A moment bootstrap for the Kondo–Hubbard model on the honeycomb lattice at n = 1/2

Spin-½ electrons move on an infinite two-dimensional lattice with sites A and B in each cell. Each site i also has a localized spin ½, labelled i′. Each cell's bonds, with the far end's cell offset in brackets, are A–B, B–A(1,0), B–A(0,1). Each site has three bonds.

  H = −Σ_bonds t T_ij + Σ_sites [U d_i + J_K S_i·S_i′],

with T_ij = Σ_σ (c†_iσ c_jσ + h.c.), n_i = n_i↑ + n_i↓, d_i = n_i↑ n_i↓ and S_i the spin at i. Here t = 1, U = 4 and J_K = −2. There are n = 1/2 electrons per site, or 1 per cell, and e is the ground-state energy per site. Which families of operators raise the lower bound on e most?

Bounds on e are rounded outwards (lower ones down, upper ones up), and a tiny safety margin can shift even round values. Gaps and percentages come from the rounded bounds.

For any operators O_a, the matrix ⟨O_a† O_b⟩ is positive semidefinite. The expectation values (moments) of a ground state averaged over the symmetries of H obey this. So the least energy of all symmetric moments that do, and that have the given density, is a lower bound, which a sum of squares certifies. Sites are named by position, so B10 is site B of cell (1,0). The equation of motion
  [c↑(A11), H] = −[c↑(B01) + c↑(B10) + c↑(B11)] + 4 n↓(A11) c↑(A11) − (S(A11′)·σ c(A11))↑
suggests which O to try, with σ the Pauli matrices.

Positive density matrices on single bonds, kept throughout, give e ≥ −1.7501. At that optimum the amplitudes g = ⟨c†_i↑ c_j↑⟩ around the unprimed orbital of a site have Σg² = 3 × 0.250² ≈ 0.188, about at Pauli's limit ⟨n↑⟩(1 − ⟨n↑⟩) = 0.250 × 0.750 ≈ 0.188. Operators are taken from windows: those of radius 0 to 2, counted in bonds, around the sites A00 B00 hold 2, 6 and 14 sites. Taking as O every c_i and c†_i in the largest window gives −1.4181. That optimum has Σg² = 3 × 0.195² ≈ 0.114. The orbital is empty, spin up, spin down or doubly occupied with probabilities 0.500, 0.250, 0.250 and 0, for which Cauchy–Schwarz allows 0.250(√0.500 + √0)² ≈ 0.125. Adding b_iσ = (2n_i,−σ − 1)c_iσ and S_i′ c_i gives −1.2370. With windows of radius 0, 1 and 2 this bound is −1.7501, −1.2760 and −1.2370.

Upper bounds come from trial states. Uncorrelated sites, filled at random so as to minimize just the on-site terms, have energy −0.25. A Fermi sea among frozen local spins (a net spin of 0.75 per site) gives e ≤ −1.0372. Separate strips holding 13/15 of the bonds, in matrix-product states of bond dimension 50, give e ≤ −0.9909. A gap is the distance from a lower bound to −1.0372, relative to the energy −0.25 + 1.0372 = 0.7872 gained over the uncorrelated sites.

Each round now tries every remaining family and keeps the best. One-site operators fill the window of radius 2, and the others that of radius 1, which has 5 bonds. Here a pair i, j is a bond; a triple i, j, k is any three connected sites; l is two bonds from i; ñ_i = n_i − 1. Adjoints and all spin components are included, and an index may be primed. A ground state also has ⟨[H, O]⟩ = 0, which is tried for number-conserving O of low degree whose equation needs no new moments. Each entry is the rise of the rounded lower bound, in percent of the distance 0.1998 from −1.2370 to the upper bound, and 0 stands for anything under 0.05.
family | new moments at first | round 1 | round 2 | round 3 | round 4 | round 5 | round 6
{n_i, n_i², S_i S_i′, S_i, c†_i c_j} | 139 | 0 | 0 | 0 | 0 | 0.1 | 0.3
{c_i c_i, c_i c_j} | 20 | 0 | 0 | 0 | 0 | 0 | 0
ñ_i c_j | 46 | 4.4 | 0.2 | 0.5 | 0.5 | kept | kept
S_i c_j | 150 | 22.7 | kept | kept | kept | kept | kept
c†_i c_j c_j | 46 | 0.1 | 0.3 | 0.4 | 0.3 | 0.3 | 0.2
S_i S_j | 73 | 0 | 0.1 | 0.1 | 0.3 | 0.3 | kept
ñ_i ñ_j | 4 | 0 | 0 | 0 | 0 | 0 | 0
S_i b_j | 150 | 11.9 | 0.8 | kept | kept | kept | kept
c_i c_j c_k | 35 | 0 | 0 | 0 | 0 | 0 | 0
S_i c_l | 231 | 0.3 | 0.5 | 0.9 | kept | kept | kept
S_i S_l | 147 | 0 | 0 | 0 | 0 | 0 | 0
⟨[H, O]⟩ = 0 | 0 | 0 | 0.1 | 0 | 0 | 0 | 0.1
Most of what S_i b_j offered in round 1 is also supplied by S_i c_j. Most of what ñ_i c_j offered in round 1 is also supplied by S_i c_j.

In the ladder each row adds to those above it. The last columns are some uncertified means at one optimum. Sums and limits use their unrounded values.
added | moments | largest matrix | seconds for this solve alone | lower bound | gap | S_i·S_i′ | d_i | T_ij | Σg² | its Cauchy–Schwarz limit
bonds only | 36 | 10 | <0.1 | −1.7501 | 91% | 0.125 | 0.000 | 1.000 | 0.188 | 0.125
c_i | 44 | 14 | <0.1 | −1.4181 | 48% | 0.125 | 0.000 | 0.779 | 0.114 | 0.125
{b_i, S_i′ c_i} | 95 | 42 | 0.1 | −1.2370 | 25% | 0.111 | 0.005 | 0.690 | 0.089 | 0.150
S_i c_j | 245 | 62 | 0.4 | −1.1916 | 20% | 0.107 | 0.011 | 0.680 | 0.087 | 0.160
S_i b_j | 461 | 82 | 1 | −1.1901 | 19% | 0.106 | 0.011 | 0.682 | 0.087 | 0.161
S_i c_l | 825 | 106 | 4 | −1.1884 | 19% | 0.105 | 0.011 | 0.683 | 0.087 | 0.161
ñ_i c_j | 930 | 116 | 4 | −1.1875 | 19% | 0.105 | 0.012 | 0.684 | 0.088 | 0.162
S_i S_j | 997 | 116 | 5 | −1.1869 | 19% | 0.105 | 0.012 | 0.683 | 0.088 | 0.162
{n_i, n_i², S_i S_i′, S_i, c†_i c_j} | 1224 | 116 | 6 | −1.1863 | 19% | 0.104 | 0.012 | 0.683 | 0.088 | 0.162
all the others at once | 1726 | 126 | 10 | −1.1855 | 19% | 0.105 | 0.013 | 0.684 | 0.088 | 0.163

From the bound −1.1863 after round 6, leaving out c_i costs 0.0814; {b_i, S_i′ c_i} costs 0.0763; S_i c_j costs 0.0234; S_i b_j costs 0.0025; S_i c_l costs 0.0014; ñ_i c_j costs 0.0012; S_i S_j costs 0.0011; {n_i, n_i², S_i S_i′, S_i, c†_i c_j} costs 0.0006.

The gap 0.1483 of the best bound splits among the terms of H by the difference of their uncertified means:
term | coefficient per site | mean in the bound | in the best trial state | part of the gap
S_i·S_i′ | −2 | 0.10477 | 0.12500 | −0.0405
d_i | 4 | 0.01254 | 0.00000 | −0.0502
T_ij | −1.5 | 0.68407 | 0.52482 | 0.2389
These approximate parts add up to 0.1482.

Result: −1.1855 ≤ e ≤ −1.0372, a gap of 19%.